Second-order bounds on the electric field gradient at O1 in diketopyrrolopyrrole

Diketopyrrolopyrrole, C₆H₄N₂O₂, has the SMILES O=C1NC=C2C(=O)NC=C12, whose order numbers its heavy atoms. It is held planar, with these (y, z) in Å and their images under (y, z) → (−y, −z): O1 (0.76, 2.88), C2 (0.17, 1.82), N3 (−1.26, 1.70), C4 (−1.69, 0.39), C5 (−0.59, −0.42). Hydrogens lie on the outer bisectors, with N–H = 1.01 Å and C–H = 1.09 Å. Ĥ is the Coulomb Hamiltonian of 8 of its 12 valence π electrons (62 electrons in all are frozen) in 8 orbitals: π₃² π₄² π₅² π₆² of Hartree–Fock (RHF) in 6-31G, and the 4 virtual π combinations closest to the STO-3G space. Its rounded integrals define a finite-basis problem, not the continuum one. Energies are in Eh, with totals counted from E(RHF) = −487.926 Eh. The Fock levels are π₃ −0.499, π₄ −0.488 (28% each on O1 and O7), π₅ −0.396 (25% each on C10 and C5), π₆ −0.301 (17% each on C10 and C5), π₇ 0.098 (25% each on C4 and C9), π₈ 0.215 (17% each on C2 and C6), π₉ 0.333 (20% each on C2 and C6) and π₁₀ 0.386 (26% each on C10 and C5). Percentages are uncertified weights of orbitals on atoms and, below, of vectors in excitations i → a of the RHF determinant (only the largest are listed).

ψ is the lowest of 900 ¹Ag states (in C₂h), and A is the electric field gradient at O1, Σq(3x² − r²)/r⁵ over all other charges q, about that nucleus, averaged over its C₂h images (in a.u.). Operators are projected on these states. Enclose ⟨A⟩ in ψ with a width quadratic in the error of the trial states φ: configuration interaction truncated by excitation rank. A sharp floor under the second level may be used. Bounds are rounded outwards. Widths are taken from the printed bounds; other table entries, intermediate steps and diagnostics use unrounded values.

As exceptions, shares of the width and ratios quoted in the text come from the printed numbers. The bound s on the sine of φ's angle to ψ is rounded up.

The one-electron matrix of A has the rounded eigenvalues −1.818, −1.54, 0.003, 0.004, 0.005 (×2), 0.007 (×2), and the nuclei and frozen electrons add 4.274. Filling the unrounded ones from either end with 4 pairs gives A₋ = −2.43 ≤ A ≤ A₊ = 4.33. The second ¹Ag level (80% π₅ → π₇), rounded down, is β = 0.174. A verified Cholesky factorization of Ĥ − β plus a rank-one term proves that only ψ lies below it (this step needs the whole matrix, and is not timed below). Let E and a be the means in φ, r = (Ĥ − E)φ, σ = ‖r‖ and f = (A − a)φ. By Temple and Eckart, the sine of φ's angle to ψ is at most s = σ/√(σ² + (β − E)²).

For x ⊥ φ, subtracting [Ĥ, |x⟩⟨φ| − |φ⟩⟨x|] from A leaves ⟨A⟩ unchanged since ψ is an eigenstate (the hypervirial theorem). In φ, the mean becomes a′ = a − 2⟨r, x⟩ and the spread ρ = ‖f − Kx‖, where K is Ĥ − E projected off φ. Splitting ψ along and across φ then puts ⟨A⟩ between a′ ∓ 2sρ + s²(A∓ − a′ ∓ 2σ‖x‖), and solving Kx ≈ f removes the term linear in s.

CISDTQ5 has E = −0.0654 and σ = 0.01027, so s = 0.01027/√(0.01027² + 0.2394²) ≈ 0.0429. It has a = 0.8763, ‖f‖ = 1.460 and ⟨r, f⟩ = 5.32×10⁻⁶. On f, K has mean 0.51077 and root mean square 0.52994, so the best multiple is x = (0.51077/0.52994²) f = 1.82 f, with ρ = 1.460×√(1 − (0.51077/0.52994)²) ≈ 0.389. With x minimizing ρ among m vectors f, Kf, …:
m | ms | ρ | ‖x‖ | a′ | 2sρ | lower | upper
0 | – | 1.46 | 0 | 0.8763 | 0.125 | 0.74 | 1.01
1 | 2 | 0.389 | 2.66 | 0.8763 | 0.0334 | 0.836 | 0.917
2 | 5 | 0.173 | 2.96 | 0.8765 | 0.0148 | 0.855 | 0.898
4 | 8 | 0.0537 | 3.10 | 0.8764 | 0.00461 | 0.865 | 0.888
8 | 11 | 0.00557 | 3.12 | 0.8764 | 0.000478 | 0.869 | 0.884
16 | 16 | 7.90×10⁻⁵ | 3.12 | 0.8764 | 6.77×10⁻⁶ | 0.870 | 0.883

At m = 8 the bounds are 0.8764 − 0.000478 − 0.00184×(3.306 + 0.064) and 0.8764 + 0.000478 + 0.00184×(3.454 + 0.064). The two terms in ρ are then 6.4% of the width, against 93% at m = 0. The last x is 35% π₄ → π₇, 18% π₆ → π₈ and 14% π₄ → π₉, and its largest contributions to a′ − a are 3.5×10⁻⁵ (π₃² π₄² π₆² → π₇² π₈² π₉²), 1.6×10⁻⁵ (π₃ π₄ π₅² π₆² → π₇² π₈ π₉ π₁₀²) and 1.4×10⁻⁵ (π₃² π₄² π₅ π₆ → π₇ π₈² π₉² π₁₀).

Diagonalization gives 0.87643, from which these errors are counted. Each row uses the first m within 15% of its best width (before clipping to A's range), and the last column divides its width by 0.0722, the distance from RHF's 0.8042 to the uncertified true 0.8764 (A₋ or A₊ marks a bound no better than that):
φ | dimension | σ | s | error of a | of the last a′ | width at m = 0 | m used | lower | upper | relative width
RHF | 1 | 0.230 | 0.798 | −0.072 | 0.043 | 6.8 | 2 | A₋ | A₊ | 94
CISD | 81 | 0.0766 | 0.310 | −0.0097 | 0.00076 | 2.6 | 4 | 0.46 | 1.31 | 12
CISDT | 289 | 0.0682 | 0.278 | −0.0068 | 0.00014 | 2.3 | 8 | 0.58 | 1.18 | 8.3
CISDTQ | 611 | 0.0140 | 0.0584 | −0.00023 | −2.5×10⁻⁷ | 0.37 | 8 | 0.864 | 0.890 | 0.36
CISDTQ5 | 819 | 0.0103 | 0.0429 | −0.00016 | −1.2×10⁻⁶ | 0.27 | 8 | 0.869 | 0.884 | 0.21
CISDTQ56 | 891 | 0.00117 | 0.00490 | −9.9×10⁻⁷ | −3.5×10⁻⁸ | 0.029 | 16 | 0.87635 | 0.87652 | 0.0024

From CISD to CISDTQ56, s falls 63-fold, the plain width 90-fold and the corrected one 5000-fold. The RHF value, 0.804163, is first excluded by CISDTQ, and CISDTQ56 proves that correlation in this space raises ⟨A⟩ by 0.07218 to 0.07236 a.u. ⟨A⟩ is positive, as CISD is the first to prove. Of the uncertified shift, 0.0722, changes of occupation (chiefly π₄ −0.038, π₅ −0.029, π₆ −0.089, π₇ +0.086 and π₈ +0.044) supply −0.0017. The other 0.0739 is off-diagonal, A_pq times the density matrix, with its largest terms from π₄–π₇ (2×0.679×0.0387 ≈ 0.053), π₆–π₈ (2×0.420×0.0402 ≈ 0.034) and π₆–π₁₀ (2×0.282×(−0.0265) ≈ −0.015).